Zero-point energy of ²⁷Al¹⁴N⁻ from local energies

The ²Σ⁺ state of ²⁷Al¹⁴N⁻, not rotating and with electron spin ignored, is modelled in cm⁻¹ on the whole line by

H = −5.925 d²/dx² + V, V = 34360y² + 600y³ + 700y⁴, y = 1 − e⁻ˣ < 1.

Here x = 1.8(r − 1.706) for a bond length r in Å, and the reduced mass 9.2187 u gives the kinetic coefficient K = 5.925. V was fitted to B3LYP/def2-TZVPPD energies from 1.49 to 2.08 Å (rms error 7 cm⁻¹ about its unrounded minimum) and made to keep a single well outside that range; the rounded numbers define H.

Enclose the lowest eigenvalue E₀, and test the spectroscopic formulas for ²⁷Al¹⁴N⁻ against it. All claims are about this model, not about experiment.

Bounds, including any figure marked "at least", are rounded outwards (lower ones down, upper ones up). Slacks and percentages come from the printed numbers.

Expanding, V = 34360(x² − 0.9825x³ + 0.5775x⁴ + …). Perturbation theory then gives levels Y₀₀ + ωₑ(v + ½) − ωₑxₑ(v + ½)², with ωₑ = 2√(5.925·34360) = 902.403457, ωₑxₑ = 5.592132 and Dunham's constant Y₀₀ = 0.031937.

A Morse curve D(y − η)² has levels (2v + 1)√(KD)(1 − η) − K(v + ½)². With D = 34244 and η = −8×10⁻⁵, V minus that curve is about −0.0002192 − 5.479y + 116y² + 600y³ + 700y⁴, which is at least −0.06 (lowest at y = 0.020). So

E₀ ≥ √(5.925·34244)·1.00008 − 5.925/4 − 0.06 ≥ 448.93.

For A = d/dx + W(y), H = K A†A + U with U = V − KW² + K(1 − y)dW/dy, so E₀ ≥ min U. A linear W repeats the Morse comparison. A term wy² in W would cancel the 600y³ at w ≈ 0.665, and keeps U bounded below for |w| < √(700/5.925) = 10.9. Take

W = −0.49127 + 76.158y + 0.665y²,
U ≈ 449.8062 + 0.001667y − 9.252y² − 0.1441y³ + 697.4y⁴.

U has minima 449.7754 at y = −0.081 and 449.7755 at y = 0.081, so E₀ ≥ 449.775. That removes 93% of the Morse bound's slack. It is still 0.060 under the best upper bound below, 449.835240. In an uncertified grid solution the discarded K⟨A†A⟩ accounts for 2.2×10⁻⁵ cm⁻¹, and the rest is the mean of U above the bound.

From above, take φ = exp(−75.71x − 76.2e⁻ˣ). Integrating by parts, 152.4⟨yⁿ⁺¹⟩ = (0.98 − n)⟨yⁿ⟩ + n⟨yⁿ⁻¹⟩, so ⟨y⟩ = 0.006430, ⟨y²⟩ = 0.00656083590, ⟨y³⟩ = 4.0478×10⁻⁵ and ⟨y⁴⟩ = 0.00012861. The kinetic energy is 5.925·75.71/2, and

E₀ ≤ ⟨H⟩ ≈ 224.290875 + 225.430322 + 0.024287 + 0.090030, at most 449.83552.

The local energy Hφ/φ ≈ 450.06 − 9.03y − 43.16y² + 600y³ + 700y⁴ has variance σ² = 0.66527. Also V ≥ 34200y², which puts E₁ above 1337. Temple's inequality, E₀ ≥ ⟨H⟩ − σ²/(E₁ − ⟨H⟩), then lowers ⟨H⟩ by 0.66527/(1337 − 449.83552) ≈ 0.000750, to E₀ ≥ 449.83476.

Now multiply φ by a polynomial F(y). Any positive ψ gives Barta's bound E₀ ≥ min Hψ/ψ, which is the factorization with W = −ψ′/ψ; a linear program chooses F for it. Temple's bound uses the F of lowest energy (Ritz's). Each slack is the distance below 449.835240, relative to the anharmonic shift |E₀ − ωₑ/2| = 1.37.

degree ≤ | Barta | slack | Temple | slack | Ritz (upper) | time
0 | 397.2 | 3840% | 449.83476 | 0.035% | 449.83552 | 300 ms
2 | 449.23 | 44% | 449.83485 | 0.028% | 449.83544 | 400 ms
4 | 449.72 | 8.4% | 449.835237 | 0.00022% | 449.835240 | 500 ms
6 | 449.8332 | 0.15% | 449.835239 | 7.3×10⁻⁵% | 449.835240 | 800 ms
8 | 449.835174 | 0.0048% | 449.835239 | 7.3×10⁻⁵% | 449.835240 | 1.5 s

Barta's certificate for degree ≤ 6 is F = 1 + 0.0014076y + 0.019344y² − 0.20545y³ − 0.3494y⁴ − 0.269y⁵. Its local energy dips to 449.83336 at y = −0.158, 449.83331 at y = −0.009 and 449.83330 at y = 0.127, while φ has an rms width of 0.081 in y. Sturm's theorem shows that neither F nor (H − 449.8332)(Fφ)/φ has a root with y ≤ 1.

Barta's bound passes Temple's for φ alone at degree 8. For ²⁷Al¹⁴N⁻ the best enclosure is 449.835239 ≤ E₀ ≤ 449.835240 cm⁻¹. Hence ωₑ/2 = 451.20 is too high by at least 1.3, ωₑ/2 − ωₑxₑ/4 = 449.8037 is too low by at least 0.031 and ωₑ/2 − ωₑxₑ/4 + Y₀₀ = 449.835633 is too high by at least 0.00039.

Gaps and ratios use the printed bounds unless stated. Intermediate decimals and uncertified values are each rounded from full precision. The final lower bound is the table's at degree 6, and the worked certificates are lower rungs.